The order of the low levels of BH₂⁵⁺ (line with spacings R and 3R/2, R = 1 bohr)

Two electrons move in the continuum around fixed nuclei: H(1), B and H(2) lie on a line in that order, with spacings R and 3R/2, where R = 1. In atomic units Ĥ = h₁ + h₂ + 1/r₁₂, with h = −∇²/2 − 1/r_H(1) − 5/r_B − 1/r_H(2). Energies omit the nuclear repulsion, 5/1 + 5/1.5 + 1/2.5 ≈ 8.733. The point group is C∞v, of whose rotations about the z axis only multiples of 45° are used to sort the states. Levels are numbered 1¹Σ⁺, 2¹Σ⁺, … in each sector. How much of their order can be proved?

Bounds are rounded outwards (lower ones down, upper ones up). Gaps come from the printed numbers.

The states of h below −2.1 are counted by the eigenvalues above 1 of its Birman–Schwinger kernel. Expanding that in 1518 Sturmians, with a bound on the rest, shows that eigenvalue number 15 is at most 0.909, so there are only 14: 6×σ + 3×π + δ. Gaussian orbitals |i⟩ approximate those, and 7×σ + 3×π + δ more allow for correlation. Bounds on their residuals prove h ≥ Σ eᵢ|i⟩⟨i| − 2.1(1 − P), where P projects on all 29. These are the main ones used below, with their radius about the centre of charge, their mean inverse distance from each kind of centre (which shows where they sit) and their e:

orbital | √⟨r²⟩ | ⟨1/r_H(1)⟩ | ⟨1/r_B⟩ | ⟨1/r_H(2)⟩ | e
1σ | 0.355 | 1.01 | 5.00 | 0.67 | −14.170
2σ | 1.07 | 1.61 | 1.31 | 0.58 | −5.149
3σ | 1.20 | 0.68 | 1.28 | 0.99 | −4.662
1π | 1.02 | 0.83 | 1.33 | 0.60 | −4.539
4σ | 1.6 | 0.70 | 0.78 | 1.09 | −2.972

Without repulsion a configuration has its bare energy, the sum of its e. A state with an electron outside P is only known to lie above −14.170 − 2.1 = −16.270, a ceiling on every bound from these orbitals. Bazley's projection restores part of the repulsion: by Cauchy–Schwarz, 1/r₁₂ is at least the operator that is (Q r₁₂ Q)⁻¹ on a set Q of configurations and 0 elsewhere, so that replacement lowers every level. Here Q holds all 841 products, and the true Ĥ in the same space gives upper bounds (13 s). Each gap is relative to the level's distance below the one-electron ion at −14.168.

level | leading configuration (uncertified) | its bare energy | lower | upper | gap
1¹Σ⁺ | (1σ)² 98% | −14.170 − 14.170 = −28.340 | −25.570 | −25.360 | 1.9%
1³Σ⁺ | 1σ 2σ 98% | −14.170 − 5.149 = −19.319 | −18.232 | −18.219 | 0.32%
2¹Σ⁺ | 1σ 2σ 96% | −14.170 − 5.149 = −19.319 | −18.114 | −18.079 | 0.89%
2³Σ⁺ | 1σ 3σ 97% | −14.170 − 4.662 = −18.832 | −17.901 | −17.893 | 0.21%
3¹Σ⁺ | 1σ 3σ 94% | −14.170 − 4.662 = −18.832 | −17.768 | −17.730 | 1.1%
1³Π | 1σ 1π 97% | −14.170 − 4.539 = −18.709 | −17.596 | −17.582 | 0.41%
1¹Π | 1σ 1π 95% | −14.170 − 4.539 = −18.709 | −17.492 | −17.457 | 1.1%
3³Σ⁺ | 1σ 4σ 98% | −14.170 − 2.972 = −17.142 | −16.445 | −16.415 | 1.3%
4¹Σ⁺ | 1σ 4σ 96% | −14.170 − 2.972 = −17.142 | −16.423 | −16.387 | 1.6%

The same calculation puts every other level at −16.270 or above, so exactly 4·1 + 1·2 + 3·3 + 1·6 = 21 states lie lower, counting each level's spin and spatial degeneracy. The proved order is 1¹Σ⁺ < 1³Σ⁺ < 2¹Σ⁺ < 2³Σ⁺ < 3¹Σ⁺ < 1³Π < 1¹Π < {3³Σ⁺, 4¹Σ⁺}, with overlapping enclosures in braces.

Separate Temple–Lehmann bounds with correlated Gaussians narrow 1¹Σ⁺ to [−25.3691644, −25.3691455], 1³Σ⁺ to [−18.22227, −18.22106], 2¹Σ⁺ to [−18.08295, −18.08235], 3¹Σ⁺ to [−17.73419, −17.73353] and 1³Π to [−17.584869, −17.584408].

Where one configuration makes up at least half of both a triplet and a singlet of the same symmetry, the best of these enclosures test Hund's rule. The means are those of the pure configuration in each spin:

configuration | levels | ⟨r₁₂⟩ | ⟨1/r₁₂⟩ | singlet − triplet | lower level
1σ 2σ | 1³Σ⁺, 2¹Σ⁺ | 1.03, 0.978 | 1.15, 1.34 | [0.13811, 0.13992] | triplet
1σ 3σ | 2³Σ⁺, 3¹Σ⁺ | 1.20, 1.18 | 0.979, 1.20 | [0.15881, 0.16747] | triplet
1σ 1π | 1³Π, 1¹Π | 1.01, 0.954 | 1.19, 1.38 | [0.092408, 0.127869] | triplet
1σ 4σ | 3³Σ⁺, 4¹Σ⁺ | 1.60, 1.60 | 0.734, 0.768 | [−0.008, 0.058] | undecided